How densely can fermions fill a Landau level with some angular momenta forbidden?

Two species of fermions, in equal numbers, occupy one Landau level of the infinite plane, with magnetic length 1, and m is a pair's relative angular momentum. We bound the greatest filling ν, in particles per flux quantum, at which (a) no like pair has m = 1, and no unlike pair m = 0; (b) no like pair has m = 1 or 3, and no unlike pair m = 0 or 2; (c) no like pair has m = 1 or 5, and no unlike pair m = 0, 1 or 2.

Ceilings on ν are rounded up, and ratios come from the printed numbers.

A particle has on average aₘ ≥ 0 partners of relative angular momentum m in its own species, and bₘ ≥ 0 in the other. The guiding centres Rⱼ have three nonnegative structure factors s = ⟨|Σⱼσⱼ exp(ik·Rⱼ)|²⟩/N, averaged over angles. In s₊, σ = 1 and the mean density's peak is removed; in s₋, σ = ±1 by species; and in sₓ, σ flips the species. With [f] = ∫s f exp(−x/2) dx, x = k² and Laguerre's Lₘ(x),

aₘ = ν − 2(−1)ᵐ + ([Lₘ]₊ + [Lₘ]₋)/2, bₘ = ν + ([Lₘ]₊ − [Lₘ]₋)/2, [Lₘ]ₓ = (−1)ᵐ(2 − bₘ).

The last relation holds because swapping a pair's labels is, by the statistics, swapping its positions. Likewise aₘ = 0 for even m. A nonnegative function has a nonnegative moment, and adding amplitudes until only ν is left caps ν. Interval arithmetic proves each inequality for all x ≥ 0.

(a) a₁ = b₀ = 0. Halperin's state, with powers 3 (like) and 1 (unlike), reaches ν = 1/2.
W₊ = L₀ ≥ 0

So 0 ≤ [W₊]₊ = 2 − 2ν, and ν ≤ 1.0000.

(b) a₁ = a₃ = b₀ = b₂ = 0. Halperin's state, with powers 5 (like) and 3 (unlike), reaches ν = 1/4.
W₊ = 0.46L₀ + 0.25L₁ + 0.165L₂ + 0.08L₃ + 0.04L₄ = 0.995 − 0.98x + 0.645x²/2 − 0.24x³/6 + 0.04x⁴/24 ≥ 0
W₋ = W₊ ≥ 0

x | 0.5 | 1 | 2.5 | 4 | 7 | 9.5 | 15
W₊ | 0.581 | 0.299 | 0.001 | 0.102 | 0.219 | 0.071 | 8.233

So 0 ≤ [W₊]₊ + [W₋]₋ = 1.34 − 1.99ν, and ν ≤ 0.6734.

(c) a₁ = a₅ = b₀ = b₁ = b₂ = 0. Halperin's state, with powers 7 (like) and 3 (unlike), reaches ν = 1/5.
W₊ = 0.626L₀ + 0.2495L₁ + 0.1245L₂ + 0.0005L₃ − 0.0005L₄ − 0.001L₅ = 0.999 − 0.493x + 0.113x²/2 + 0.0115x³/6 − 0.0055x⁴/24 + 0.001x⁵/120 ≥ 0
W₋ = 0.002L₀ − 0.0005L₁ + 0.0015L₂ − 0.0005L₃ + 0.0005L₄ − 0.001L₅ = 0.002 + 0.002x − 0.007x²/2 + 0.0085x³/6 − 0.0045x⁴/24 + 0.001x⁵/120 ≥ 0
Y = 0.003L₀ + 0.001L₂ − 0.001L₃ − 0.001L₅ = 0.002 + 0.006x − 0.012x²/2 + 0.011x³/6 − 0.005x⁴/24 + 0.001x⁵/120 ≥ 0

x | 0.5 | 1 | 2.4 | 3.3 | 4 | 8.8 | 9.6 | 15
W₊ | 0.767 | 0.564 | 0.161 | 0.032 | 0.004 | 1.408 | 1.902 | 7.512
W₋ | 0.002 | 0.002 | 0.001 | 0.002 | 0.005 | 0.029 | 0.039 | 0.862
Y | 0.004 | 0.004 | 0.001 | 0.001 | 0.003 | 0.030 | 0.039 | 0.711

So 0 ≤ [W₊]₊ + [W₋]₋ + [Y]ₓ + 0.001b₄ + 0.001b₅ = 1.026 − 1.998ν, and ν ≤ 0.5136.

Optimized ceilings on ν follow, first from the pair constraints up to a given m, and last with one group of them left out.

Constraints | (a) | (b) | (c) | Time
m ≤ 1 | 1.0000 | – | – | 0.01 s
m ≤ 3 | 1.0000 | 1.0001 | – | 0.03 s
m ≤ 5 | 0.9160 | 0.6668 | 0.5001 | 0.06 s
m ≤ 7 | 0.9076 | 0.6468 | 0.4971 | 0.1 s
m ≤ 11 | 0.9070 | 0.6423 | 0.4880 | 0.2 s
m ≤ 15 | 0.9056 | 0.6340 | 0.4877 | 0.3 s
m ≤ 19 | 0.9047 | 0.6331 | 0.4876 | 0.4 s
m ≤ 18 without aₘ ≥ 0 | 0.9047 | 0.6396 | 0.4995 | –
m ≤ 19 without bₘ ≥ 0 | 0.9132 | 0.6334 | 0.5001 | –
m ≤ 19 without sₓ ≥ 0 | 0.9337 | 0.6331 | 0.4876 | –

So the greatest filling lies (a) between 1/2 and 0.9047, a ratio of 1.81; (b) between 1/4 and 0.6331, a ratio of 2.53; (c) between 1/5 and 0.4876, a ratio of 2.44. With pair constraints alone, the relaxations' optima begin with these uncertified amplitudes, where 0 means under 0.0005:

m | 0 | 1 | 2 | 3 | 4 | 5 | 6 | 7 | 8 | 9
(a) aₘ | 0 | 0 | 0 | 3.98 | 0 | 1.56 | 0 | 0.76 | 0 | 2.65
(a) bₘ | 0 | 3.00 | 0.66 | 0.14 | 0 | 0 | 2.25 | 0.19 | 2.32 | 0.89
(b) aₘ | 0 | 0 | 0 | 0 | 0 | 5.08 | 0 | 0.96 | 0 | 0
(b) bₘ | 0 | 1.93 | 0 | 1.43 | 0.18 | 0 | 0 | 0.97 | 0 | 1.16
(c) aₘ | 0 | 0 | 0 | 2.79 | 0 | 0 | 0 | 0 | 0 | 0
(c) bₘ | 0 | 0 | 0 | 1.86 | 1.21 | 0 | 0 | 0 | 0 | 0